Barta's bound for the Heisenberg model on a 10-site fragment of the body-centred cubic lattice

For 10 spins 1/2, H = Σ Sᵢ·Sⱼ over 15 bonds: 1–2, 1–3, 1–4, 2–6, 3–6, 3–7, 4–6, 4–7, 4–8, 5–7, 5–8, 5–9, 7–10, 8–10, 9–10. Bound the lowest energy E with total Sᶻ = 0, and the step from E to the lowest energy with Sᶻ = 1.

Bounds are rounded outwards (lower ones down, upper ones up) unless marked “about”. Errors and the step's range come from the printed bounds.

Rotating the sublattice {1,6,7,8,9} by π about z (Marshall) makes every exchange element −1/2, so E ≥ min Hψ/ψ for any ψ > 0 on the 252 configurations with 5 spins down. By Lieb–Mattis the ground state has spin (5 − 5)/2 = 0, so E is its energy. If a counts antiparallel bonds, ψ = 1 has Hψ/ψ = 3.75 − a. As a is at most 15 and averages 15×2×5×5/(10×9) = 25/3, −11.25 ≤ E ≤ −4.583.

Take ψ = tᵃ with t = 1.28. Exchanging an antiparallel bond's spins adds −½t^(the change in a) to the diagonal energy. The worst configuration at each a:
a | configurations | down spins of the worst | Hψ/ψ
15 | 2 | {1,6,7,8,9} | −3.75 − ½(4t⁻³ + 4t⁻⁴ + 6t⁻⁵ + t⁻⁶) ≥ −6.436
12 | 12 | {2,3,4,8,9} | −2.25 − ½(3 + 3t⁻¹ + 4t⁻³ + 2t⁻⁴) ≥ −6.249
11 | 14 | {2,3,4,7,9} | −1.75 − ½(3t + 2t⁻¹ + 2t⁻² + 4t⁻³) ≥ −6.016
10 | 20 | {1,4,6,7,9} | −1.25 − ½(t⁵ + 6t⁻¹ + 2t⁻² + t⁻³) ≥ −6.161
9 | 56 | {1,4,6,8,9} | −0.75 − ½(t⁶ + 4 + 4t⁻¹) ≥ −6.512
8 | 72 | {1,4,5,6,8} | −0.25 − ½(2t⁴ + 2t + 2 + 2t⁻¹) ≥ −5.996
7 | 50 | {1,2,4,5,8} | 0.25 − ½(2t⁴ + t² + 4t) ≥ −5.814
6 | 16 | {1,3,4,6,8} | 0.75 − ½(t⁴ + t³ + 2t² + 2t) ≥ −4.560
5 | 8 | {1,2,4,6,8} | 1.25 − ½(t⁶ + 4t²) ≥ −4.226
3 | 2 | {1,2,3,4,6} | 2.25 − ½(2t³ + t²) ≥ −0.667
So E ≥ −6.512. Raising t worsens the row a = 9, and lowering it a = 15. Numerically, those values of a hold 13% and 26% of the true state's weight.

For comparison, H is the sum of the stars of 2, 3 and 4 bonds around {1,6,7,8,9}, with the minima −(2 + 2)/4, −(3 + 2)/4 and −(4 + 2)/4, so E ≥ −1 − 3×1.25 − 1.5 = −6.25.

The eigenvector certifies −5.94070 ≤ E ≤ −5.94069. Barta's and Rayleigh's bounds, each optimized, with parameters counted after symmetry and errors relative to that upper end:
  tᵃ (1 parameter): −6.473 (9.0%) and −5.753 (3.2%)
  a factor per bond (5 parameters): −6.180 (4.0%) and −5.814 (2.1%)
  + pairs at distance 2 (11 parameters): −6.071 (2.2%) and −5.9312 (0.16%)
  + all pairs (13 parameters): −6.022 (1.4%) and −5.9347 (0.10%)
Rayleigh's best t is about 1.377, and at its unrounded value Barta's bound is about −7.6.

With 4 spins down, such functions give [−5.449, −5.256]. So by them alone the singlet–triplet gap lies between −5.449 + 5.9347 = 0.4857 and −5.256 + 6.022 = 0.766. That sector's eigenvector certifies [−5.27139, −5.27138], and the two eigenvectors narrow the difference to [0.6693, 0.66932].